Bounds on the charge gap of [12]annulene in the extended Hubbard model

The molecule is C₁₂H₁₂, with the SMILES C1=CC=CC=CC=CC=CC=C1. Its 12 carbons, numbered in that order, have one π orbital each, and the 12 bonds are 1–2–…–12 and 1–12. The Hamiltonian is H = −t Σ hᵢⱼ + U Σ nᵢ↑nᵢ↓ + V Σ (nᵢ − 1)(nⱼ − 1), where hᵢⱼ = Σσ (c†ᵢσ cⱼσ + h.c.) hops along a bond. Here t = 1, U = 4 and V = 1.5 on the bonds, so energies are in units of t.

E(N) is the lowest energy of this finite lattice model with N π electrons and any spin. We bound Δ = E(13) + E(11) − 2E(12), the model's ionization energy less its electron affinity.

Bounds are rounded outwards (lower ones down, upper ones up). Differences and percentages come from the printed numbers.

The Hückel levels are ±2, ±1.732 (twice), ±1 (twice) and 0 (twice), so 12 free electrons leave an open shell, with two in the two orbitals at 0. The interaction alone is least for occupations such as 111111111110, 111111111111 and 211111111111, with 11, 12 and 13 electrons. The graph is bipartite, so particle–hole symmetry gives E(13) = E(11) + 4.

energy | N = 11 | N = 12 | N = 13 | second difference
free electrons | −14.928 | −14.928 | −14.928 | 0.000
least interaction energy | 0 | 0 | 4 | 4
best determinant found (upper bounds) | −8.768 | −7.811 | −4.768 | 2.086
Lanczos vector (upper bounds) | −10.077 | −8.888 | −6.077 | 1.622

The Lanczos vectors have spins 1/2, 0 and 1/2. To prove Δ > 0, lower bounds on E(11) and E(13) must add up to more than 2×(−8.888) = −17.776. For each N we minimize ⟨H⟩ over moments for which ⟨A†B⟩ is a positive semidefinite matrix and ⟨A†(Σnᵢ − N)⟩ = 0, averaging over the 24 permutations of the atoms that preserve H, and verify the dual solution in interval arithmetic. For N = 11 and 13 every multiplet has a member with total Sᶻ = ½, so that is fixed too. Rung 0 draws A and B from 1, cᵢσ, nᵢ, nᵢ↑nᵢ↓, cᵢ↑cᵢ↓ and the spins Sᵢ, and each later rung adds a family, all together with adjoints, spin-rotated images and i ↔ j.

rung | added | most moments | seconds | E(11) ≥ | E(12) ≥ | E(13) ≥ | Δ ≥ | Δ ≤
0 | – | 63 | 0.5 | −16.179 | −14.929 | −12.179 | −10.582 | 13.704
1 | nᵢ↓cᵢ↑ on the 12 atoms | 87 | 0.6 | −14.200 | −12.655 | −10.200 | −6.624 | 9.156
2 | c†c and cc on all 66 pairs (the D, Q and G conditions) | 814 | 85 | −10.759 | −9.330 | −6.759 | 0.258 | 2.506
3 | Sᶻᵢcⱼ↑ + S⁻ᵢcⱼ↓ on the 12 bonds | 866 | 78 | −10.759 | −9.323 | −6.759 | 0.258 | 2.492
4 | nᵢcⱼ↑ on the 12 bonds | 957 | 91 | −10.739 | −9.274 | −6.739 | 0.298 | 2.394
5 | c†ⱼ↓cᵢ↑cᵢ↓ on the 12 bonds | 1083 | 92 | −10.659 | −9.229 | −6.659 | 0.458 | 2.304
6 | Sᶻᵢcₖ↑ + S⁻ᵢcₖ↓ on the 12 pairs i, k two bonds apart | 1246 | 107 | −10.624 | −9.205 | −6.624 | 0.528 | 2.256

Rung 2 is the first to prove Δ > 0. By the last, 12 electrons are favoured over both 11 and 13 for every chemical potential between −8.888 + 10.624 = 1.736 and −6.624 + 8.888 = 2.264. The last brackets on the three energies are 0.547, 0.317 and 0.547 wide, which makes that on Δ 1.728 wide, or 107% of the trial states' |Δ|.

Rung 6 gives these bounds when it is told less about the sector.

rung 6 with | E(11) ≥ | E(12) ≥ | E(13) ≥ | Δ ≥ | Δ ≤
no condition on Sᶻ | −10.711 | −9.205 | −6.711 | 0.354 | 2.256
only ⟨Σnᵢ⟩ = N | −10.715 | −9.205 | −6.715 | 0.346 | 2.256

These are some of the last rung's uncertified moments, with the symmetry-averaged trial states' in brackets.

moment | N = 11 | N = 12 | N = 13
⟨n₁⟩ | 0.917 (0.917) | 1.000 (1.000) | 1.083 (1.083)
Σ⟨nᵢ↑nᵢ↓⟩ | 1.405 (1.597) | 1.696 (1.710) | 2.405 (2.598)

For other values of V rung 6 gives:

V | E(11) | E(12) | E(13) | Δ ≥ | trial Δ | Δ ≤
0 | [−8.453, −8.041] | [−7.156, −6.920] | [−4.453, −4.041] | 0.934 | 1.758 | 2.230
0.5 | [−9.006, −8.580] | [−7.696, −7.476] | [−5.006, −4.580] | 0.940 | 1.792 | 2.232
1 | [−9.721, −9.238] | [−8.370, −8.121] | [−5.721, −5.238] | 0.800 | 1.766 | 2.264
2 | [−11.736, −11.226] | [−10.237, −9.842] | [−7.736, −7.226] | 0.212 | 1.232 | 2.022
4 | [−24.637, −23.635] | [−27.106, −26.952] | [−20.637, −19.635] | 8.630 | 10.634 | 10.942